A particle in a polyomino of 20 squares

· A B C ·
D E F G H
I J K L ·
M N O P ·
Q R S T ·

A to T are unit squares. Bound the lowest eigenvalue λ of the continuum −∇² in the lettered region, with ψ = 0 on its walls. Is the five-point finite-difference eigenvalue a bound here?

Bounds are rounded outwards (lower ones down, upper ones up). Gaps and percentages come from the printed bounds.

Enlarging the region lowers λ, so the enclosing 5×5 box gives λ ≥ π²(1/25 + 1/25) ≥ 0.7895. Rounding it into a disc of the same area 20 also lowers it (Faber–Krahn), so λ ≥ 2.4048²π/20 ≥ 0.9084. Along a wall-to-wall chord of length ℓ, the kinetic energy is at least π²/ℓ² per unit probability. Summed over the axis-parallel chords through a point, 1/ℓ² is 1/25 + 1/25 = 2/25 in E, F and G; 1/25 + 1/16 = 41/400 in D, J, K, L, N, O, P, R, S and T; 1/16 + 1/16 = 1/8 in I, M and Q; 1/25 + 1/9 = 34/225 in A, B and C; 1/25 + 1 = 26/25 in H. So λ ≥ 2π²/25 ≥ 0.7895.

The inscribed 4×4 rectangle DEFGIJKLMNOPQRST gives λ ≤ π²/8 ≤ 1.234. A better trial state mixes the normalized ground states of two rectangles, each extended by zero: u₁ on DEFGIJKLMNOPQRST (4×4, level 1.234) and u₂ on ABCEFGJKLNOPRST (3×5, level 1.492). Where they overlap, (∫uᵢuⱼ, ∫∇uᵢ·∇uⱼ) is (0.828, 0.839) for u₁u₂. These are rounded to the safe side, and ψ = 5u₁ + 2u₂ has ∫ψ² ≥ 45.56 and ∫|∇ψ|² ≤ 53.598, so λ ≤ 1.177.

Hersch's method gives each shared edge its own number p, and adds p∫ψ² over that edge to the energy on one side and −p∫ψ² on the other, which changes nothing in total. Each square then separates into intervals with these Robin coefficients at their ends (∞ at walls), and λ is at least the lowest square's level. The table gives each interval's two coefficients and its ground state, with rounded constants and coordinates measured within the square, and adds up the exact levels, each rounded down.

square | x ends: ground state | y ends: ground state | level ≥
A | (∞, −0.2): sin(1.43x) | (−1.31, ∞): sinh(0.995(1−y)) | 2.050 − 0.990 = 1.060
B | (0.2, 0.54): cos(0.821x − 0.24) | (−0.87, ∞): sin(0.616(1−y)) | 0.673 + 0.380 = 1.053
C | (−0.54, ∞): sin(1.12(1−x)) | (−1.07, ∞): sinh(0.461(1−y)) | 1.259 − 0.213 = 1.046
D | (∞, −1.19): sinh(0.769x) | (−0.38, ∞): sin(1.28(1−y)) | −0.593 + 1.645 = 1.052
E | (1.19, −0.14): cos(0.804x − 0.98) | (−0.34, 1.31): sin(0.628(1−y) + 0.45) | 0.646 + 0.393 = 1.039
F | (0.14, 0.63): cos(0.822x − 0.17) | (−0.23, 0.87): cos(0.601y + 0.37) | 0.676 + 0.360 = 1.036
G | (−0.63, 2.98): sin(0.513(1−x) + 0.17) | (0, 1.07): cos(0.882y) | 0.262 + 0.777 = 1.039
H | (−2.98, ∞): sinh(2.96(1−x)) | (∞, ∞): sin(πy) | −8.787 + 9.869 = 1.082
I | (∞, −0.81): sin(0.741x) | (0.15, 0.38): cos(0.704y − 0.21) | 0.548 + 0.496 = 1.044
J | (0.81, −0.06): cos(0.746x − 0.83) | (0.17, 0.34): cos(0.695y − 0.24) | 0.556 + 0.482 = 1.038
K | (0.06, 0.7): cos(0.796x − 0.075) | (0.19, 0.23): cos(0.637y − 0.29) | 0.634 + 0.405 = 1.039
L | (−0.7, ∞): sin(0.921(1−x)) | (0.2, 0): cos(0.433(1−y)) | 0.847 + 0.187 = 1.034
M | (∞, −0.8): sin(0.759x) | (0.85, −0.15): cos(0.679y − 0.90) | 0.576 + 0.461 = 1.037
N | (0.8, −0.02): cos(0.775x − 0.80) | (0.85, −0.17): cos(0.659y − 0.91) | 0.601 + 0.434 = 1.035
O | (0.02, 0.77): cos(0.795x − 0.025) | (0.85, −0.19): cos(0.638y − 0.93) | 0.631 + 0.406 = 1.037
P | (−0.77, ∞): sin(0.812(1−x)) | (0.86, −0.2): cos(0.631y − 0.94) | 0.659 + 0.398 = 1.057
Q | (∞, −0.79): sin(0.777x) | (∞, −0.85): sin(0.661y) | 0.604 + 0.436 = 1.040
R | (0.79, −0.01): cos(0.779x − 0.79) | (∞, −0.85): sin(0.661y) | 0.607 + 0.436 = 1.043
S | (0.01, 0.78): cos(0.791x − 0.013) | (∞, −0.85): sin(0.661y) | 0.625 + 0.436 = 1.061
T | (−0.78, ∞): sin(0.795(1−x)) | (∞, −0.86): sin(0.639y) | 0.631 + 0.408 = 1.039

Hence λ ≥ 1.034, set by L. Subdividing tightens this. Each row below uses the optimal p on its grid for the lower bound, and Rayleigh–Ritz with piecewise biquadratic functions for the upper one. Graded parts grow as 1:3:5:… from both ends.

parts per side | numbers p | functions | lower | upper | gap/upper | time
1 | 30 | 61 | 1.040 | 1.066 | 2.4% | 8 ms
2 equal | 140 | 281 | 1.048 | 1.063 | 1.4% | 30 ms
4 equal | 600 | 1201 | 1.0549 | 1.0616 | 0.63% | 0.3 s
8 equal | 2480 | 4961 | 1.0582 | 1.0612 | 0.28% | 0.3 s
8 graded | 2480 | 4961 | 1.0593 | 1.0609 | 0.15% | 0.3 s
16 graded | 10080 | 20161 | 1.06040 | 1.06083 | 0.041% | 1.7 s

The certificate's 1.034 closes 82% of the gap between Faber–Krahn's 0.9084 and the upper bound 1.06083.

On a box, the five-point Laplacian always underestimates λ. On this region it gives, in floating point:

spacing | inner points | eigenvalue | verdict
1/2 | 61 | 1.06747 | too high
1/3 | 151 | 1.06691 | too high
1/4 | 281 | 1.06576 | too high
1/6 | 661 | 1.06419 | too high
1/8 | 1201 | 1.06330 | too high
1/12 | 2761 | 1.06238 | too high
1/16 | 4961 | 1.06192 | too high
1/24 | 11281 | 1.06149 | too high

So it is not a lower bound here.